Cutting an 11-site piece of the triangular lattice into fragments: lower bounds in the Hubbard model

The sites, with one orbital each, lie on a triangular grid:

               1
 2   3   4   5   6   7   8
   9          10      11

The 14 nearest-neighbour bonds are 2–3–…–8, 1–5, 1–6, 2–9, 3–9, 5–10, 6–10, 7–11 and 8–11. The Hamiltonian is H = −t Σ hᵢⱼ + U Σ nᵢ↑nᵢ↓, where hᵢⱼ = Σσ (c†ᵢσ cⱼσ + h.c.) hops along a bond. Here t = −1 and U = 8, so energies are in units of |t|.

We bound E₀, the lowest energy of this finite lattice model with 12 electrons, using interacting pieces of at most five sites.

Bounds are rounded outwards (lower ones down, upper ones up). Gaps and percentages come from the printed numbers.

From above, the best determinant found, which breaks spin symmetry with |n↑ − n↓| up to 0.97, gives 3.570 and a Lanczos vector of spin 0 over 213,444 determinants gives E₀ ≤ 1.954, with a hopping energy of −8.92. For a lower bound, put xᵢ = nᵢ − 1 and qᵢ = xᵢ²/2. Since Σxᵢ = 1, the on-site terms equal 8Σqᵢ + 4, and any multiple μ(Σxᵢ − 1) can be subtracted. If H is cut into pieces, E₀ is at least the sum of their lowest eigenvalues, each taken over all electron numbers N and spins S (Anderson's bound).

Start with the stars (a site and its neighbours). A piece that lies inside a larger one is dropped. Each term is shared equally among those of the five pieces that contain it. Here μ = 1.8, which leaves a constant of 5.8. Like pieces share a row.

piece | how many | N, S | energy ≥
0.5(h₁₅ + h₁₆ + h₄₅ + h₅₆ + h₅,₁₀ + h₆,₁₀) + 4(q₁ + q₁₀) + (8/3)(q₄ + q₅ + q₆) − 0.9(x₁ + x₁₀) − 0.6(x₄ + x₅ + x₆) | 1 | 6, 1 | −1.076
0.5(h₁₅ + h₁₆ + h₅₆ + h₅,₁₀ + h₆₇ + h₆,₁₀) + 4(q₁ + q₇ + q₁₀) + (8/3)(q₅ + q₆) − 0.9(x₁ + x₇ + x₁₀) − 0.6(x₅ + x₆) | 1 | 6, 1 | −1.039
h₂₃ + h₂₉ + h₃₉ + 0.5h₃₄ + 8(q₂ + q₉) + 4q₃ + (8/3)q₄ − 1.8(x₂ + x₉) − 0.9x₃ − 0.6x₄ | 2 | 5, 1/2 | −1.239
0.5(h₃₄ + h₄₅) + 4q₃ + (8/3)(q₄ + q₅) − 0.9x₃ − 0.6(x₄ + x₅) | 1 | 3, 1/2 | −0.459

So E₀ ≥ 5.8 − 1.076 − 1.039 − 2×1.239 − 0.459 = 0.748. The pieces' ground states disagree: ⟨h₄₅⟩ is −0.97 in {3, 4, 5} but −0.65 in {1, 4, 5, 6, 10} (the symmetry-averaged trial state has −0.51), and ⟨q₃⟩ is 0.025 in {3, 4, 5} but 0.244 in {2, 3, 4, 9} (the trial state has 0.050). Moving a little of a term to the piece where it contributes the higher energy raises the sum.

The next table tunes the shares, then adds a free-electron piece that spans the whole graph (its minimum is −Σ|one-electron levels|), and then lets overlapping pieces trade terms Sᵢ·Sⱼ, xᵢxⱼ and longer hops that cancel in the sum. Each entry has its own tuned μ.

pieces | how many | sites in each | equal | tuned | free piece | trades | gap/hopping energy | seconds
bonds | 14 | 2 | −6.369 | −6.159 | −3.501 | −3.501 | 61% | 0.6
stars | 5 | 3–5 | 0.934 | 1.490 | 1.490 | 1.550 | 4.5% | 1.6
connected triples | 17 | 3 | −2.560 | 0.141 | 0.150 | 0.280 | 19% | 1.7
connected sets of four | 21 | 4 | −2.588 | 1.118 | 1.118 | 1.265 | 7.7% | 5.2

For the stars, the three steps remove 55%, 0% and 6% of the equal shares' gap.

Here is a whole certificate on the stars, with the shares from the column “tuned” rounded. Here μ = 1.86, which leaves a constant of 5.86. A piece's slack is its mean in the trial state less its bound.

piece | copies | N, S | energy ≥ | slack
0.75(h₁₅ + h₅,₁₀) + 0.4(h₁₆ + h₆,₁₀) + 0.67h₄₅ + 0.58h₅₆ + 4.47(q₁ + q₁₀) + 2.08q₄ + 6.57q₅ + 1.95q₆ − 1.1(x₁ + x₁₀) − 0.51x₄ − 1.55x₅ − 0.31x₆ | 1 | 5, 1/2 | −1.082 | 0.135
0.25(h₁₅ + h₅,₁₀) + 0.6(h₁₆ + h₆,₁₀) + 0.42h₅₆ + 0.63h₆₇ + 3.53(q₁ + q₁₀) + 0.98q₅ + 5q₆ + 1.89q₇ − 0.76(x₁ + x₁₀) − 0.12x₅ − 1.2x₆ − 0.59x₇ | 1 | 6, 1 | −0.891 | 0.110
h₂₃ + h₂₉ + h₃₉ + 0.62h₃₄ + 8(q₂ + q₉) + 7.03q₃ + 2.35q₄ − 1.86(x₂ + x₉) − 1.58x₃ − 0.93x₄ | 1 | 5, 1/2 | −1.082 | 0.055
0.38h₃₄ + 0.33h₄₅ + 0.97q₃ + 3.57q₄ + 0.45q₅ − 0.28x₃ − 0.42x₄ − 0.19x₅ | 1 | 3, 1/2 | −0.341 | 0.080
0.37h₆₇ + h₇₈ + h₇,₁₁ + h₈,₁₁ + 1.05q₆ + 6.11q₇ + 8(q₈ + q₁₁) − 0.35x₆ − 1.27x₇ − 1.86(x₈ + x₁₁) | 1 | 5, 1/2 | −0.978 | 0.088

So E₀ ≥ 5.86 − 1.082 − 0.891 − 1.082 − 0.341 − 0.978 = 1.486. The slacks add up to 0.468, which is this certificate's gap, and 29% of that lies in the piece on {1, 4, 5, 6, 10}. The best entry in the table of all the cuts gives 1.550 ≤ E₀ ≤ 1.954.